Moment hierarchy for the spin-1/2 Heisenberg model on a bond-depleted honeycomb lattice, J = (1, 0.2, 0.3, 0.5)

Spins 1/2 sit on an infinite honeycomb lattice with 1/12 of its bonds removed. Its 2D cell has eight sites (A1 to A4, B1, B2, C1, C2), and B2(0,−1) is B2 shifted by (0,−1) cells. Each cell's eleven bonds form four symmetry classes:
class 1, J₁ = 1: A1–C1, A2–C2, A3–C2, A4–C1 (making three-site paths)
class 2, J₂ = 0.2: A1–B1, A2–B2, A3–B2(0,−1), A4–B1(0,−1) (making three-site paths)
class 3, J₃ = 0.3: A1–A2, A3–A4 (making dimers)
class 4, J₄ = 0.5: B1–B2(1,0) (making dimers)
H = Σ J Sᵢ·Sⱼ counts each bond once, with ħ = 1. Bound the ground-state energy per site, e.

Bounds and proved ranges are rounded outwards (lower ends down, upper ends up), and a tiny safety margin can shift even round values. Gaps and percentages come from the printed numbers.

Let c₁, c₂, c₃, c₄ be the means of ⟨S·S⟩ over each class. Then e = 0.5 c₁ + 0.1 c₂ + 0.075 c₃ + 0.0625 c₄. Squares give a first bound. Their four-spin terms cancel by S×S = iS, and an unbonded pair is given its extreme S·S.
Let S be A1's spin, and L₁ the spin of C1, L₂ the spin of B1 and L₃ the spin of A2. For U = −2.1 S − 0.5 L₁ − 0.2 L₂ − 0.5 L₃ + iS×(L₁ + 0.4 L₂ + 0.9 L₃) and V = 1 + S·(L₁ + 0.4 L₂ + 0.9 L₃),
  0 ≤ U†·U + V² = 4.3075 + 6.3 S·L₁ + 3S·L₂ + 5.97 S·L₃ + L₁² + 0.8 L₁·L₂ + 1.85 L₁·L₃ + 0.16 L₂² + 0.74 L₂·L₃ + 0.8575 L₃².
On average S·L₁ = c₁, S·L₂ = c₂, S·L₃ = c₃, L₁² = 0.75, L₁·L₂ ≤ 0.25, L₁·L₃ ≤ 0.25, L₂² = 0.75, L₂·L₃ ≤ 0.25 and L₃² = 0.75, so 6.3 c₁ + 3c₂ + 5.97 c₃ ≥ −6.668125.
Let S be B1's spin, and L₂ the sum over A1, A4(0,1) and L₄ the spin of B2(1,0). For U = −1.7 S − 0.2 L₂ − 0.5 L₄ + iS×(0.4 L₂ + L₄) and V = 0.9 + S·(0.4 L₂ + L₄),
  0 ≤ U†·U + V² = 2.9775 + 2.44 S·L₂ + 4.9 S·L₄ + 0.16 L₂² + 0.8 L₂·L₄ + L₄².
On average S·L₂ = 2c₂, S·L₄ = c₄, L₂² ≤ 2, L₂·L₄ ≤ 0.5 and L₄² = 0.75, so 4.88 c₂ + 4.9 c₄ ≥ −4.4475.
Let S be C1's spin, and L₁ the sum over A1, A4. For U = −2S − 0.5 L₁ + iS×L₁ and V = 1 + S·L₁,
  0 ≤ U†·U + V² = 4 + 6S·L₁ + L₁².
On average S·L₁ = 2c₁ and L₁² ≤ 2, so 12c₁ ≥ −6.
Multiplying by 0.01256, 0.01276 and 0.03507 and adding gives e ≥ −0.35093 + R, with the remainder R = 0.00004 c₁ + 0.00006 c₂ + 0.00002 c₃ − 0.00003 c₄ (rounded away from zero). Since c₁ ≥ −3/4, c₂ ≥ −3/4, c₃ ≥ −3/4 and c₄ ≤ 1/4, R ≥ −0.0001. So e ≥ −0.3511.

Any state bounds e from above. These repeat a unit along the given cell vectors, perhaps with commuting or disjoint gates on top, so that interval arithmetic can evaluate them on the infinite lattice.
optimized unit | repeated by | e ≤
eight unentangled spins | (1,0) (0,1) | −0.1843
eight spins with 11 commuting gates exp(−iθSᶻSᶻ), one a bond, in local axes | (1,0) (0,1) | −0.3047
one 16-site cluster | (1,1) (1,−1) | −0.3253
one 16-site cluster joined by two 4-site gates | (1,1) (1,−1) | −0.3256

The matrix ⟨P†Q⟩ over any list of operators is positive semidefinite in every state. A ground state averaged over symmetries keeps its energy, so entries can be equated under translations and 4 point operations, and many vanish or coincide by spin symmetries and time reversal. Optimizing over the remaining entries, or moments, is a semidefinite program, whose dual certificate is verified in interval arithmetic. Lists are centred on A1, B1 and C1, with 1 included, and reach is the sum of an operator's sites' distances from the centre, in bonds. For example, with A1, C1, B1 as sites 0 to 2, the matrix's real part, summed over components, includes
P \ Q | S₀ | S₁ | S₂ | iS₀×S₁ | iS₀×S₂
S₀ | 3/4 | c₁ | c₂ | −c₁ | −c₂
S₁ | c₁ | 3/4 | ⟨S₁·S₂⟩ | c₁ | 0
S₂ | c₂ | ⟨S₁·S₂⟩ | 3/4 | 0 | c₂
iS₀×S₁ | −c₁ | c₁ | 0 | 3/8 − (1/2)c₁ | (1/2)⟨S₁·S₂⟩
iS₀×S₂ | −c₂ | 0 | c₂ | (1/2)⟨S₁·S₂⟩ | 3/8 − (1/2)c₂

rung | operators added (how many at each centre) | moments | e ≥ | relative gap to −0.3256 | uncertified c₁, c₂, c₃, c₄ | seconds
1 | Sᵢ to reach 1 (4+4+3) | 10 | −0.5532 | 70% | −0.75, −0.75, −0.75, −0.75 | <0.1
2 | Sᵢ to reach 5 (42+40+39) | 177 | −0.5532 | 70% | −0.75, −0.75, −0.75, −0.75 | 0.1
3 | Sᵢ·Sⱼ on bonds to reach 5 (17+19+14) | 259 | −0.4115 | 26% | −0.58, −0.44, −0.53, −0.63 | 0.2
4 | Sᵢ×Sⱼ on bonds to reach 5 (17+19+14) | 423 | −0.3349 | 2.9% | −0.49, −0.22, −0.36, −0.63 | 0.3
5 | rank-2 SᵢSⱼ on bonds to reach 5 (17+19+14) | 423 | −0.3349 | 2.9% | −0.49, −0.22, −0.36, −0.63 | 0.4
6 | products of spins two steps apart to reach 2 (24+27+15) | 737 | −0.3326 | 2.1% | −0.49, −0.19, −0.35, −0.65 | 0.8
7 | three-spin products to reach 3 (32+36+20) | 1328 | −0.3308 | 1.6% | −0.49, −0.17, −0.34, −0.66 | 2
8 | Sᵢ·Sⱼ on bonds to reach 9 (47+47+42); Sᵢ×Sⱼ on bonds to reach 9 (47+47+42); rank-2 SᵢSⱼ on bonds to reach 9 (47+47+42); products of spins two steps apart to reach 6 (114+132+102); three-spin products to reach 5 (40+48+28) | 4450 | −0.3296 | 1.2% | −0.49, −0.15, −0.34, −0.67 | 49
Rank 2 is the symmetric traceless part of the tensor product, and pairs two steps apart get all three products. Three-spin products live on connected triples, as Sᵢ(Sⱼ·Sₖ) and Sᵢ·(Sⱼ×Sₖ). The levels of a two-arm star require c₁ + c₃ ≥ −1, but rungs 1, 2 and 3 have −1.50, −1.50 and −1.11. Rung 4 has −0.85.

Starting from rung 7's −0.3308, each group of operators is either dropped or extended by one shell, and the extensions' gains were used to choose rung 8:
operators | e ≥ if dropped | next reach (how many) | moments | e ≥ if extended
Sᵢ | −0.3328 | 6 (58+56+57) | 1673 | −0.3307
Sᵢ·Sⱼ on bonds | −0.3308 | 7 (28+32+26) | 1482 | −0.3306
Sᵢ×Sⱼ on bonds | −0.3328 | 7 (28+32+26) | 1636 | −0.3302
rank-2 SᵢSⱼ on bonds | −0.3308 | 7 (28+32+26) | 1790 | −0.3308
products of spins two steps apart | −0.3312 | 4 (63+69+48) | 1927 | −0.3304
three-spin products | −0.3326 | 5 (40+48+28) | 1672 | −0.3307
Of the extensions that were run, that of Sᵢ×Sⱼ on bonds gains most, 0.0006 or 12% of that rung's gap. Adding Sᵢ·Sⱼ on bonds gained 0.1417 at first, but none of that is lost by dropping them now.

Rung 8 raises the −0.3511 worked out above to −0.3296, with a separate certificate that isn't printed. So −0.3296 ≤ e ≤ −0.3256, which is 0.1413 to 0.1453 below the unentangled state's −0.1843. Quantum Monte Carlo on 960 sites at temperature 1/40 gives an uncertified −0.3273 ± 0.0001, 58% of the way from the lower bound to the upper. Minimizing and maximizing a mean under rung 7 and e ≤ −0.3256 bounds it too.
symmetry-averaged mean | rung 8, uncertified | best trial state | proved range
c₁ | −0.494 | −0.496 | −0.501 to −0.471
c₂ | −0.147 | −0.046 | −0.309 to −0.024
c₃ | −0.339 | −0.368 | not run
c₄ | −0.673 | −0.730 | −0.748 to −0.472
S·S on A1–A4 (2 steps) | 0.243 | not run | ≥ 0.202
S·S on A1–B2 (2 steps) | 0.095 | not run | −0.013 to 0.189
S·S on A1–A3 (3 steps) | −0.272 | not run | −0.360 to −0.148
S·S on A1–A2(1,0) (3 steps) | −0.120 | not run | not run
S·S on A1–C2(1,0) (4 steps) | 0.077 | not run | not run

At other values of J₃, rung 7 and a state with commuting gates, its repeating unit and angles chosen afresh for each row, give these bounds, beside the rung's uncertified means:
J₃ | e ≥ | e ≤ | relative gap | c₁ | c₂ | c₃ | c₄ | S·S on A1–A4
−0.3 | −0.3194 | −0.3026 | 5.6% | −0.49 | −0.24 | 0.15 | −0.59 | 0.25
−0.1 | −0.3125 | −0.2958 | 5.6% | −0.50 | −0.24 | 0.13 | −0.59 | 0.25
0.1 | −0.3153 | −0.2960 | 6.5% | −0.50 | −0.22 | −0.27 | −0.61 | 0.25
0.5 | −0.3488 | −0.3160 | 10% | −0.49 | −0.14 | −0.38 | −0.69 | 0.24
0.7 | −0.3687 | −0.3300 | 12% | −0.48 | −0.11 | −0.41 | −0.70 | 0.23
1.1 | −0.4131 | −0.3666 | 13% | −0.46 | −0.09 | −0.47 | −0.72 | 0.20